Freezing one spin at a time: a lower bound for a 16-site piece of the square lattice in the Hubbard model

The sites, with one orbital each, lie on a square grid:

 1   2   3   4   5   6
 7   8   9  10  11  12  13
14                  15  16

The 21 nearest-neighbour bonds are 1–2–3–4–5–6, 7–8–…–13, 15–16, 1–7, 2–8, 3–9, 4–10, 5–11, 6–12, 7–14, 12–15 and 13–16. The Hamiltonian is H = −Σ tᵢⱼhᵢⱼ + U Σ nᵢ↑nᵢ↓, where hᵢⱼ = Σσ (c†ᵢσ cⱼσ + h.c.) hops along a bond. The hopping tᵢⱼ is 0.5 on 13–16 and 15–16, and 1 on the other bonds, with U = 1.

We bound E₀, the lowest energy of this finite lattice model with 14 electrons, from below using only 16×16 matrices.

Bounds are rounded outwards (lower ones down, upper ones up), unless marked “about”. Gaps and percentages come from the printed numbers.

The one-electron levels are ±2.843, ±2.404, ±1.785, ±1.155, ±0.869, ±0.493, ±0.352 and 0 (twice), so 14 free electrons close a shell below a gap of 0.352. Minimizing the one-body part and the interaction separately gives about −19.80. From above, the best determinant found gives −16.624 and a matrix-product state of bond dimension 200 gives E₀ ≤ −16.905, a correlation energy of 0.281.

Every multiplet has a state with seven electrons of each spin. Write H = H↑ + H↓, where H↑ has the up spins' one-body terms and half of the interaction. The down electrons don't move in H↑ (a Falicov–Kimball model), so its minimum is found by freezing them on seven sites, raising those by 0.5, and filling the lowest seven levels. H↓ has the same minimum. There are 11,440 patterns, in 8,437 symmetry classes, and all were bounded in interval arithmetic in 0.6 s. These are the lowest eight and the highest two. A bond is cut if just one of its ends holds a frozen electron.

frozen on | equivalent patterns | bonds cut | moving electrons there | energy ≥
{1, 3, 8, 13, 14, 15, 16} | 1 | 11 | 1.95 | −8.7647
{1, 5, 8, 13, 14, 15, 16} | 1 | 11 | 1.99 | −8.7547
{1, 8, 10, 13, 14, 15, 16} | 1 | 11 | 1.96 | −8.7510
{3, 5, 8, 13, 14, 15, 16} | 1 | 12 | 2.07 | −8.7464
{3, 8, 10, 13, 14, 15, 16} | 1 | 12 | 2.02 | −8.7441
{1, 3, 5, 13, 14, 15, 16} | 1 | 11 | 2.04 | −8.7422
{1, 3, 10, 13, 14, 15, 16} | 1 | 11 | 1.99 | −8.7421
{1, 8, 12, 13, 14, 15, 16} | 1 | 8 | 2.06 | −8.7391
{1, 2, 4, 6, 7, 9, 10} | 1 | 11 | 3.04 | −8.2662
{1, 2, 4, 7, 9, 10, 11} | 1 | 10 | 3.06 | −8.2610

With {1, 3, 8, 13, 14, 15, 16} frozen, the filled levels are −2.748, −2.241, −1.617, −0.960, −0.759, −0.241 and −0.199, and the next is 0.378. Before rounding, the filled levels add up to the table's first energy, so E₀ ≥ 2×(−8.7647) = −17.5294. That closes 78% of the distance from −19.80 to the upper bound and leaves 222% of the correlation energy.

Nothing yet makes the frozen and the moving electrons share one density, as the two spins do at Sᶻ = 0 in any multiplet. Adding Σ wᵢ(nᵢ↑ − nᵢ↓) to H↑ and subtracting it from H↓ leaves H unchanged, and keeps the halves mirror images. A moving electron now pays wᵢ and a frozen one −wᵢ. The table gives mean densities per spin and site for the pattern above, each rounded on its own, and tuned values of w, with w₁ = 0.

equivalent sites | frozen | moving | trial state | w
1 | 1 | 0.33 | 0.50 | 0
2 | 0 | 0.62 | 0.49 | 0.02
3 | 1 | 0.36 | 0.44 | 0
4 | 0 | 0.60 | 0.48 | 0.02
5 | 0 | 0.48 | 0.44 | 0.01
6 | 0 | 0.57 | 0.49 | 0.01
7 | 0 | 0.59 | 0.49 | 0.03
8 | 1 | 0.33 | 0.44 | −0.01
9 | 0 | 0.61 | 0.49 | 0.02
10 | 0 | 0.48 | 0.50 | 0.02
11 | 0 | 0.60 | 0.49 | 0.01
12 | 0 | 0.50 | 0.44 | 0.02
13, 15 | 1 | 0.23 | 0.26 | −0.08
14 | 1 | 0.29 | 0.45 | −0.01
16 | 1 | 0.19 | 0.34 | −0.08

lowest patterns now | bonds cut | filled levels' sum ≥ | Σw over the pattern | energy ≥
{3, 5, 8, 10, 12, 13, 14} | 17 | −8.6090 | −0.05 | −8.5590
{2, 4, 5, 7, 9, 12, 13} | 17 | −8.5173 | 0.04 | −8.5573
{2, 4, 6, 7, 9, 11, 13} | 19 | −8.5266 | 0.03 | −8.5566
{1, 3, 5, 10, 12, 13, 14} | 16 | −8.5964 | −0.04 | −8.5564
{2, 5, 7, 9, 12, 13, 16} | 16 | −8.6157 | −0.06 | −8.5557
{1, 3, 5, 8, 10, 13, 14} | 17 | −8.6255 | −0.07 | −8.5555

So E₀ ≥ 2×(−8.5590) = −17.1180, and the gap shrinks by 66%, to 76% of the correlation energy. For other U and electron numbers N the same steps give:

U | N | a lowest pattern at w = 0 | bonds cut | E₀ ≥ | with tuned w | E₀ ≤ (determinant)
−4 | 14 | {1, 3, 5, 8, 10, 12, 14} | 19 | −39.124 | −38.980 | −36.170
0.5 | 14 | {3, 5, 8, 13, 14, 15, 16} | 12 | −18.585 | −18.341 | −18.208
2 | 14 | {1, 3, 8, 13, 14, 15, 16} | 11 | −15.838 | −15.290 | −13.911
4 | 14 | {4, 6, 9, 11, 13, 15, 16} | 13 | −13.695 | −12.884 | −10.065
8 | 14 | {6, 9, 11, 13, 14, 15, 16} | 11 | −11.508 | −10.492 | −6.779
16 | 14 | {3, 6, 9, 13, 14, 15, 16} | 9 | −9.977 | −9.050 | −5.454
1 | 8 | {6, 13, 14, 16} | 5 | −15.854 | −15.489 | −15.281
1 | 10 | {6, 13, 14, 15, 16} | 5 | −17.286 | −16.702 | −16.420
1 | 12 | {1, 11, 13, 14, 15, 16} | 8 | −17.650 | −17.168 | −16.762
1 | 16 | {2, 4, 6, 7, 9, 11, 13, 15} | 21 | −16.786 | −16.786 | −16.055
1 | 18 | {2, 4, 5, 6, 7, 9, 10, 11, 12} | 11 | −15.530 | −15.118 | −14.624
1 | 20 | {2, 3, 4, 5, 6, 7, 8, 9, 10, 12} | 8 | −13.650 | −13.168 | −12.762